Rydberg blockade on a king's graph with vacancies (15 atoms), at detuning Δ = 6

15 atoms sit on a square grid of spacing 1 (dots are empty):
  1  2  3  .  4
  5  6  .  7  8
  .  9 10  .  .
 11 12 13 14 15
A radius of 1.6 blockades 27 pairs. No such pair may be doubly excited. In units of half the Rabi frequency, H = −Σ σˣᵢ − Δk on the allowed configurations, where k counts excited atoms and Δ = 6. Bound the lowest energy E₀.

Bounds, including those on Hψ/ψ, ⟨k⟩ and the cliques' levels, are rounded outwards (lower ones down, upper ones up). Widths come from the printed bounds.

Keeping the blockade only inside the cliques {1,2,5,6}, {3}, {4,7,8}, {9,10,12,13}, {11}, {14,15} enlarges the space, which can only lower the energy. Each clique is then a superatom whose drive grows as √size, with lowest level −(6 + √(36 + 4×4))/2 > −6.606, −(6 + √(36 + 4×3))/2 > −6.465, −(6 + √(36 + 4×2))/2 > −6.317 and −(6 + √(36 + 4×1))/2 > −6.163, so E₀ ≥ −2×6.606 − 6.465 − 6.317 − 2×6.163 = −38.32.

Off-diagonal elements are ≤ 0, so E₀ ≥ min Hψ/ψ for any ψ > 0 (Barta). The N(k) configurations with k excitations leave at most F(k) atoms free to be excited. Take ψ = 2.4ᵏ. Then Hψ/ψ (last column) is lowest for an excited set that leaves the most free:
k | N | such a set | its free atoms | F | −k/2.4 − 6k − 2.4F ≥
0 | 1 | {} | {1…15} | 15 | −36
1 | 15 | {15} | {1…13} | 13 | −37.62
2 | 78 | {4,15} | {1,2,3,5,6,9…13} | 10 | −36.84
3 | 177 | {11,13,15} | {1…8} | 8 | −38.45
4 | 174 | {1,3,4,15} | {9…13} | 5 | −37.67
5 | 62 | {1,3,4,11,15} | {10,13} | 2 | −36.89
6 | 8 | {1,3,4,10,11,15} | {} | 0 | −38.5
So this ψ gives E₀ ≥ −38.50. From above, ψ = 7.7ᵏ weights the rows by N×59.29ᵏ, mostly k = 5 (11.5%) and k = 6 (88.0%). The unrounded weights give ⟨k⟩ ≥ 5.873, so E₀ ≤ −(6 + 2/7.7)⟨k⟩ ≤ −36.76.

Now let ψ be any function of k. Barta gives E₀ ≥ −38.01 if every ratio r(k) = ψ(k+1)/ψ(k) has F(k)r(k) ≤ 38.01 − 6k − k/r(k−1). Rounding each down:
  r(0) = 38.01/15 → 2.534
  r(1) = (38.01 − 6 − 1/2.534)/13 → 2.431
  r(2) = (38.01 − 12 − 2/2.431)/10 → 2.518
  r(3) = (38.01 − 18 − 3/2.518)/8 → 2.352
  r(4) = (38.01 − 24 − 4/2.352)/5 → 2.461
  r(5) = (38.01 − 30 − 5/2.461)/2 → 2.989
and finally 38.01 − 36 − 6/2.989 ≈ 0.0026 ≥ 0. This is a tridiagonal eigenproblem with squared off-diagonals (k+1)F(k) = 15, 26, 30, 32, 25, 12. Rayleigh's upper bound replaces F(k) by its mean (k+1)N(k+1)/N(k), giving 15, 2²×78/15 ≈ 20.8, 3²×177/78 ≈ 20.4, 4²×174/177 ≈ 15.7, 5²×62/174 ≈ 8.91, 6²×8/62 ≈ 4.65.

Or each excited atom brings its own factor:
atoms | neighbours | factor | true occupation ≈
15 | 15: {14} | 5.8 | 0.97
4, 8 | 4: {7,8} | 3.16 | 0.48
11 | 11: {9,12} | 5.67 | 0.97
1 | 1: {2,5,6} | 3.16 | 0.48
3 | 3: {2,6,7} | 5.33 | 0.97
14 | 14: {10,13,15} | 0.37 | <0.0001
2 | 2: {1,3,5,6} | 0.25 | <0.0001
5 | 5: {1,2,6,9} | 3.16 | 0.48
7 | 7: {3,4,8,10} | 0.35 | <0.0001
12 | 12: {9,10,11,13} | 0.25 | <0.0001
13 | 13: {9,10,12,14} | 3.16 | 0.48
6 | 6: {1,2,3,5,9,10} | 0.25 | <0.0001
9 | 9: {5,6,10,11,12,13} | 0.25 | <0.0001
10 | 10: {6,7,9,12,13,14} | 3.16 | 0.48
Of the 515 configurations, none is worse than the first of these three:
  {6,7,12,14} excited, none free: −24 − 2/0.25 − 1/0.35 − 1/0.37 ≥ −37.560
  {2,7,12,14} excited, none free: −24 − 2/0.25 − 1/0.35 − 1/0.37 ≥ −37.560
  {2,7,9,14} excited, none free: −24 − 2/0.25 − 1/0.35 − 1/0.37 ≥ −37.560
So E₀ ≥ −37.560, against −38.50 with one factor.

Barta's and Rayleigh's bounds, each optimized separately, with parameters counted after symmetry and widths relative to the 1.43758 that driving provably gains below −36:
  ψ(k), from the two tridiagonal eigenvalues (6 parameters): [−38.0079, −36.7713], 86%
  a factor per excited atom (14 parameters): [−37.4861, −37.4375], 3.4%
  × a function of k (19 parameters, 0.1 s): [−37.4458, −37.4375], 0.58%
  × a factor per free atom (29 parameters, 0.3 s): [−37.43793, −37.43757], 0.025%
  × pair factors at distance 2 in the blockade graph (53 parameters, 0.6 s): [−37.437651, −37.437580], 0.0049%
  eigenvector (all 515 configurations): [−37.437581, −37.437580]

Eigenvectors also give E₀ ≥ −35.995 at Δ = 5.75 and −38.8844 at 6.25. By concavity in Δ, the ground state's ⟨k⟩ lies between 4(37.43758 − 35.995) = 5.77032 and 4(38.8844 − 37.43758) = 5.78728. So a measurement finds one of the 8 maximum independent sets with probability ≥ ⟨k⟩ − 5 ≥ 0.77032 (numerically 0.80).